Bose–Hubbard model on the body-centred cubic lattice at filling 1

Each site of the infinite body-centred cubic lattice holds any number of bosons, n = b†b. A site has 8 neighbours.
H = −Σ_⟨ij⟩ K_ij + Σ u_i, with K_ij = b_i†b_j + h.c. and u = 10n(n − 1).
Bound e, the lowest energy per site at mean density ⟨n⟩ = 1.

Bounds and percentage ranges are rounded outwards (lower ends down, upper ends up). Gaps and other percentages come from the printed numbers.

Anderson's bound writes H as a sum of overlapping cluster Hamiltonians h, each at least its lowest level. Single bonds need no chemical potential here. Each h conserves N = Σ n, so small N can be diagonalized (levels at or near the minimum are rounded down, to certified floors). For the tail of large N, h is bounded by a sum of one-site floors, since ±K_ij ≤ n_i + n_j.
A bond has h = −K₁₂ + (1/8)(u₁ + u₂). On |1, 1⟩, |2, 0⟩ (symmetrized) it is [0, −2; −2, 5/2]. For N = 0…2 the lowest levels are 0, −1, −1.1085. For whole n the floor is 1.25n² − 2.25n ≥ n − 2 on each end, so h ≥ N − 4, which is at least −1 from N = 3 on. So e ≥ 4 × (−1.1085) ≥ −4.434.

For the star of bonds around a site, let h be 0.56u − 3.15n at the centre, plus the mean of 0.44u − 1.44n − 4K over its 8 neighbours. For N = 0…12 the lowest levels are 0, −3.716, −4.656, −5.404, −6.011, −6.497, −6.872, −7.132, −7.271, −7.2725, −7.119, −6.81, −6.355, and none is below −5.765 from there to N = 18. For whole n the floor is 5.6n² − 12.75n ≥ n − 8.15 on the centre and 0.55n² − 1.23n ≥ n − 2.26 on each of 8 tips, so h ≥ N − 26.23, which is at least −7.23 from N = 19 on. The stars add up to H with u replaced by u − 4.59n, so e ≥ 4.59 − 7.2725 ≥ −2.683.

Trial states bound e from above. The best Gutzwiller product of one-site states that was found has probabilities P(0), P(1), … ≈ 0.169, 0.670, 0.154, 0.007, <0.001, … with |⟨b⟩| = 0.85. From its unrounded amplitudes, on-site energy 3.522 and hopping −5.776 give e ≤ −2.254. Products of clusters of 2 sites, holding 1/8 of the bonds, give −2.267. Those of 4 sites, holding 1/4 of the bonds, give −2.281.

In the table, a cluster's bonds first have equal weights within a class, each with its share of its ends. Then each u, n and bond gets its own weight. The chemical potential is optimized for every entry. Sectors up to the listed N are certified one by one, on symmetric states, which hold the lowest level by Perron–Frobenius. Gaps from the reweighted bounds to −2.281 are relative to T = 5.78, the size of the hopping energy in the cluster product.
clusters | sites | N ≤ | states in the largest sector | e ≥ (equal) | e ≥ (reweighted) | gap | seconds
bonds | 2 | 24 | 13 | −4.434 | −4.434 | 37% | 0.07
4-rings | 4, 4 | 8 | 29 | −3.365 | −3.365 | 19% | 0.1
stars | 9 | 19 | 1665 | −2.697 | −2.683 | 7.0% | 1

Once averaged over the lattice's symmetries, a state has the same ⟨n⟩, ⟨u⟩ and ⟨K⟩ throughout each class, and reweighting exploits that. The optimum of the equally weighted stars has these uncertified averages:
part | averages | its best share of the class's u or K
α: 1 site of degree 8 | ⟨n⟩ = 1.00, ⟨u⟩ = 3.44 | 0.56
β: 8 sites of degree 1 | ⟨n⟩ = 1.00, ⟨u⟩ = 2.98 | 0.44
8 bonds α–β | ⟨K⟩ = 1.48 | 1.00
After reweighting, ⟨u⟩ = 3.24 on sites and ⟨K⟩ = 1.48 on bonds. Leaving the weights of n or of u unoptimized gives −2.686 or −2.697. With all weights free, also making equivalent sites agree on every P(n) up to n = 4 adds nothing visible. At the reweighted optimum (−2.683) the 9-site cluster has N = 9, and P(n) ≈ 0.157, 0.692, 0.146, 0.005, <0.001, … on a site of degree 8, against 0.168, 0.671, 0.154, 0.007, <0.001, … in the cluster product. Thus −2.683 ≤ e ≤ −2.281, and the Gutzwiller bound is too high by 0.46% to 7.5% of T.

With the hopping scaled by s, using reweighted stars:
s | e ≥ | Gutzwiller e ≤ | its largest |⟨b⟩|
1/4 | −0.069 | 0.000 | 0
1/2 | −0.417 | −0.067 | 0.47
3/4 | −1.330 | −0.934 | 0.76
5/4 | −4.245 | −3.779 | 0.89
3/2 | −5.920 | −5.419 | 0.92
2 | −9.460 | −8.901 | 0.95
As e is concave in s, the true hopping energy at s = 1 is at least (−9.46 + 2.281)/1 = −7.179 and at most (−2.281 + 1.33)/0.25 = −3.804.